Six bosons on Haldane's sphere at 2l = 5 with gate-screened repulsion

N = 6 bosons share the 6 orbitals of one Landau level on a sphere, a finite shell with l = 5/2. That is one flux quantum below the value 2l = (3/2) N − 3 of Jain's ν = 2/3 state. With n_m the number of pairs of angular momentum 2l − m (m even), and Haldane's pseudopotentials V_m as coefficients,
H = 0.9463 n₀ + 0.3351 n₂ + 0.2598 n₄.
These are the rounded values for 1/r − 1/√(r² + 100) (in units of e²/εℓ) in the n = 0 Landau level, with r the chord in magnetic lengths ℓ and radius √(5/2). There is no neutralizing background. Bound the ground-state energy E.

Bounds are rounded outwards (lower ones down, upper ones up), and the certificate's constant down. Gaps come from the printed numbers.

The 3 numbers n_m ≥ 0 sum to 15. Spread evenly over the pair states they give 9.667, the mean energy of all 462 states. The occupations 200040 of the L_z orbitals give E ≤ 7.736. An unrestricted condensate (40 ms) gives E ≤ 8.338. The best vector in 32 occupation states (6 ms) gives E ≤ 6.827. Gaps to the best upper bound are given as shares of the 2.840 gained below that mean.

Minimizing ⟨H⟩ over mean n_m, under conditions that every state obeys, bounds E from below. The rank-k density multipole has the square G_k = 6 + 2 Σ R_k(m) n_m ≥ 0, where the 6j symbol in R_k(m) = 6(−1)^m{5/2 5/2 5−m; 5/2 5/2 k} makes it a polynomial in x = (5 − m)(6 − m)/17.5 − 1: R₁ = x, R₂ = (105 x² + 6 x − 35)/64.
With G₁ alone, the minimum 6.045 has n₀ = 5/3 and n₂ = 40/3, where R₁ ≈ 0.714, −0.314 and G₁ = 0. Dually, with rounded multipliers, every V_m ≥ 0.5218 + 0.5942 R₁, and Σ R_k n_m ≥ −3, so E ≥ 15·0.5218 − 3·0.5942 ≥ 6.044.
With G₁ and G₂ alone, the minimum 6.384 has n₀ = 50/21, n₂ = 34/3 and n₄ = 9/7, where R₂ ≈ 0.357, −0.414, 0.657 and G₁ = G₂ = 0. Dually, again with rounded multipliers, every V_m ≥ 0.5533 + 0.4621 R₁ + 0.1762 R₂, so E ≥ 15·0.5533 − 3·0.6383 ≥ 6.384.
Each row gives the bound, and the multipole that its minimum violates most, both from unrounded n_m.
conditions | E ≥ | gap | worst multipole | time
G_k, k ≤ 1 | 6.045 | 28% | G₂ = −3.9 | <1 ms
G_k, k ≤ 2 | 6.384 | 16% | all ≥ 0 | <1 ms
Onsager's choice, subtracting the potential's own multipole expansion, gives 5.719 (gap 39%).

A rounded certificate for the full linear program subtracts
0.231 G₁ + 0.088 G₂
from H, leaving the constant −1.91400 and pair energies ≥ 0.55321. So E ≥ 15·0.55321 − 1.91400 ≥ 6.384. The best trial state's excess of 0.443 over that sits, by unrounded values, in G₂ (88%) and G₁ (12%).

In all, 6.384 ≤ E ≤ 6.827.

The mean n_m at each optimum, and the structure factor from all the unrounded n_m (uncertified):
m | x | spread evenly | linear program | best trial
0 | 0.71 | 7.86 | 2.38 | 3.28
2 | −0.31 | 5.00 | 11.33 | 9.02
4 | −0.89 | 2.14 | 1.29 | 2.70
G_k/6 for k = 1, …, 5, linear program: 0, 0, 2.38, 2.67, 1.76.
Best trial: 0.04, 0.74, 1.98, 2.26, 2.00.

Adding ⟨H⟩ ≤ 6.827 and extremizing each quantity proves that every ground state has 2.38 ≤ ⟨n₀⟩ ≤ 3.32, 8.73 ≤ ⟨n₂⟩ ≤ 11.34, 13.21 ≤ ⟨G₄⟩ ≤ 16.00 and G₁ ≤ 1.92. As L(L + 1) = 8.75 G₁, its angular momentum is L ≤ 3, out of a possible 15.